Which solvable potential comes closest to an algebraic well?

In the continuum in three dimensions, H = −∇² + V(r) (ħ = 1, mass ½), with V(r) = −200/(1 + r⁴). With n radial nodes, bound the levels (n = 0, ℓ = 0), (n = 0, ℓ = 1), (n = 0, ℓ = 2) and (n = 2, ℓ = 0) by pointwise comparison with solvable potentials. Errors, in brackets, are relative to the binding energy.

Bounds are rounded outwards (lower ones down, upper ones up); bounds on U − W may have an extra margin. Errors and the gap come from the printed numbers.

Let U be V plus the centrifugal term. If U − W ≥ c everywhere, min–max puts each level above c plus W's level, and U − W ≤ c puts it below. Each c is proved in interval arithmetic, for rounded parameters. Only some of the forms tried are listed. On each side the last is the best, leaving aside any that barely improves on a simpler one. Errors are measured from the middle of the node count's interval.

For n = 0, ℓ = 0, U = −200/(1 + r⁴), and a validated node count gives −178.68 < E < −178.67.
- The Coulomb form, W = s(s − 1)/r² − b/r, has the level −b²/(2n + 2s)². With s = 1 and b = 5.37: W = −5.37/r and U − W ≥ −181.9, tightest at r ≈ 0.37. Adding −(5.37/2)² ≈ −7.2 gives E ≥ −190 (6.3%).
- The Pöschl–Teller form, W = α²s(s − 1)/sinh²(αr) − α²b(b + 1) sech²(αr), has the level −α²(b − s − 2n)² if b > s + 2n. With α = 0.6, s = 1 and b = 23.3: W = −203.8284 sech²(0.6r) and U − W ≥ −2.56, tightest at r ≈ 0.42. Adding −(0.6·22.3)² ≈ −179.02 gives E ≥ −181.6 (1.6%).
- From below, the search found no gain from moving s away from 1 in the Coulomb form.
- The oscillator form, W = s(s − 1)/r² + b²r², has the level b(4n + 2s + 1). With s = 1 and b = 10: W = 100r² and U − W ≤ −199.99, tightest at r ≈ 0 and 1.0. Adding 10·3 ≈ 30.00 gives E ≤ −169.9 (4.9%).
- Pseudoharmonic, with s = 1.28 and b = 10.6: W = 0.3584/r² + 112.36r² and U − W ≤ −211.97, tightest at r ≈ 0.25 and 0.94. Adding 10.6·3.56 ≈ 37.74 gives E ≤ −174.2 (2.5%).
- The trigonometric Rosen–Morse form, W = s(s − 1)α²/sin²(αr) − bα cot(αr), has the level −b²/(2n + 2s)² + α²(n + s)² inside a wall at π/α. With α = 3.7, s = 1.37 and b = 3.93: W = 6.939461/sin²(3.7r) − 14.541 cot(3.7r) and U − W ≤ −198.92, tightest at r ≈ 0.22 and 0.59. Adding 5.069² − (3.93/2.74)² ≈ 23.64 gives E ≤ −175.2 (1.9%).
The gap is 3.6%. This is how far the two best curves lie from U:
r | 0.11 | 0.22 | 0.37 | 0.54 | 0.72
probability inside r | 2% | 15% | 50% | 85% | 98%
Pöschl–Teller, below | 5.53 | 3.35 | 0.34 | 2.08 | 14.99
trigonometric Rosen–Morse, above | 11.60 | 0.01 | 1.66 | 0.40 | 19.66

For n = 0, ℓ = 1, U = −200/(1 + r⁴) + 2/r², and a validated node count gives −160.67 < E < −160.66.
- Coulomb, with s = 2 and b = 16.9: W = 2/r² − 16.9/r and U − W ≥ −154.8, tightest at r ≈ 0.47. Adding −(16.9/4)² ≈ −17.9 gives E ≥ −173 (7.7%).
- Pöschl–Teller, with α = 0.71, s = 2 and b = 20: W = 1.0082/sinh²(0.71r) − 211.722 sech²(0.71r) and U − W ≥ −0.79, tightest at r ≈ 0.51. Adding −(0.71·18)² ≈ −163.33 gives E ≥ −164.2 (2.2%).
- The Morse form, W = α²b²(e^(−2α(r − s)) − 2e^(−α(r − s))), has the level −α²(b − n − ½)² if b > n + ½, on the whole line, which only lowers it. With α = 1.6, s = 0.414 and b = 8.32: W = 177.209344[e^(−3.2(r − 0.414)) − 2e^(−1.6(r − 0.414))] and U − W ≥ −6.21, tightest at r ≈ 0.27 and 0.56. Adding −(1.6·7.82)² ≈ −156.55 gives E ≥ −162.8 (1.3%).
- Oscillator, with s = 2 and b = 10: W = 2/r² + 100r² and U − W ≤ −199.9, tightest at r ≈ 0 and 1.0. Adding 10·5 ≈ 50.0 gives E ≤ −149 (7.3%).
- Pseudoharmonic, with s = 2.43 and b = 11.2: W = 3.4749/r² + 125.44r² and U − W ≤ −224.04, tightest at r ≈ 0.38 and 0.86. Adding 11.2·5.86 ≈ 65.63 gives E ≤ −158.4 (1.4%).
- Trigonometric Rosen–Morse, with α = 2.9, s = 2.5 and b = 8.93: W = 31.5375/sin²(2.9r) − 25.897 cot(2.9r) and U − W ≤ −208.22, tightest at r ≈ 0.32 and 0.63. Adding 7.25² − (8.93/5)² ≈ 49.37 gives E ≤ −158.8 (1.2%).

For n = 0, ℓ = 2, U = −200/(1 + r⁴) + 6/r², and a validated node count gives −140.97 < E < −140.96.
- Coulomb, with s = 3 and b = 32.6: W = 6/r² − 32.6/r and U − W ≥ −124, tightest at r ≈ 0.55. Adding −(32.6/6)² ≈ −29.5 gives E ≥ −154 (9.2%).
- Pöschl–Teller, with α = 0.8, s = 3 and b = 18: W = 3.84/sinh²(0.8r) − 218.88 sech²(0.8r) and U − W ≥ −0.68, tightest at r ≈ 0.57. Adding −(0.8·15)² ≈ −144.00 gives E ≥ −144.7 (2.6%).
- Morse, with α = 1.8, s = 0.503 and b = 7.12: W = 164.249856[e^(−3.6(r − 0.503)) − 2e^(−1.8(r − 0.503))] and U − W ≥ −0.36, tightest at r ≈ 0.35 and 0.60. Adding −(1.8·6.62)² ≈ −141.99 gives E ≥ −142.4 (1.0%).
- Trigonometric Rosen–Morse, with α = 2.3, s = 3.97 and b = 24.2: W = 62.373861/sin²(2.3r) − 55.66 cot(2.3r) and U − W ≤ −213.64, tightest at r ≈ 0.41 and 0.72. Adding 9.131² − (24.2/7.94)² ≈ 74.09 gives E ≤ −139.5 (1.0%).
- Pseudoharmonic, with s = 3.44 and b = 11.6: W = 8.3936/r² + 134.56r² and U − W ≤ −231.18, tightest at r ≈ 0.45. Adding 11.6·7.88 ≈ 91.41 gives E ≤ −139.7 (0.90%).
- Pöschl–Teller, with α = 0.059, s = 3.44 and b = 3320: W = 0.0292181216/sinh²(0.059r) − 38380.53132 sech²(0.059r) and U − W ≤ 38149.56, tightest at r ≈ 0.45 and 0.82. Adding −(0.059·3316.56)² ≈ −38289.50 gives E ≤ −139.9 (0.76%).

For n = 2, ℓ = 0, U = −200/(1 + r⁴), and a validated node count gives −95.30 < E < −95.29.
- Coulomb, with s = 1 and b = 32.9: W = −32.9/r and U − W ≥ −123.42, tightest at r ≈ 0.55. Adding −(32.9/6)² ≈ −30.07 gives E ≥ −153.5 (61%).
- Morse, with α = 1.7, s = 0.196 and b = 8.75: W = 221.265625[e^(−3.4(r − 0.196)) − 2e^(−1.7(r − 0.196))] and U − W ≥ −13.34, tightest at r ≈ 0 and 0.71. Adding −(1.7·6.25)² ≈ −112.89 gives E ≥ −126.3 (33%).
- Pöschl–Teller, with α = 0.9, s = 1 and b = 16.5: W = −233.8875 sech²(0.9r) and U − W ≥ −0.61, tightest at r ≈ 0.65 and 4.7. Adding −(0.9·11.5)² ≈ −107.12 gives E ≥ −107.8 (13%).
- Trigonometric Rosen–Morse, with α = 2.4, s = 1.87 and b = 17.5: W = 9.370944/sin²(2.4r) − 42 cot(2.4r) and U − W ≤ −162.11, tightest at r ≈ 0.18 and 0.92. Adding 9.288² − (17.5/7.74)² ≈ 81.15 gives E ≤ −80.9 (15%).
- Oscillator, with s = 1 and b = 10: W = 100r² and U − W ≤ −199.99, tightest at r ≈ 0 and 1.0. Adding 10·11 ≈ 110.00 gives E ≤ −89.9 (5.7%).
- Pseudoharmonic, with s = 1.05 and b = 10.2: W = 0.0525/r² + 104.04r² and U − W ≤ −204.01, tightest at r ≈ 0.98. Adding 10.2·11.1 ≈ 113.22 gives E ≤ −90.7 (4.8%).

By these comparisons, the step from (n = 0, ℓ = 2) up to (n = 2, ℓ = 0) is between 32 and 52, which proves their order.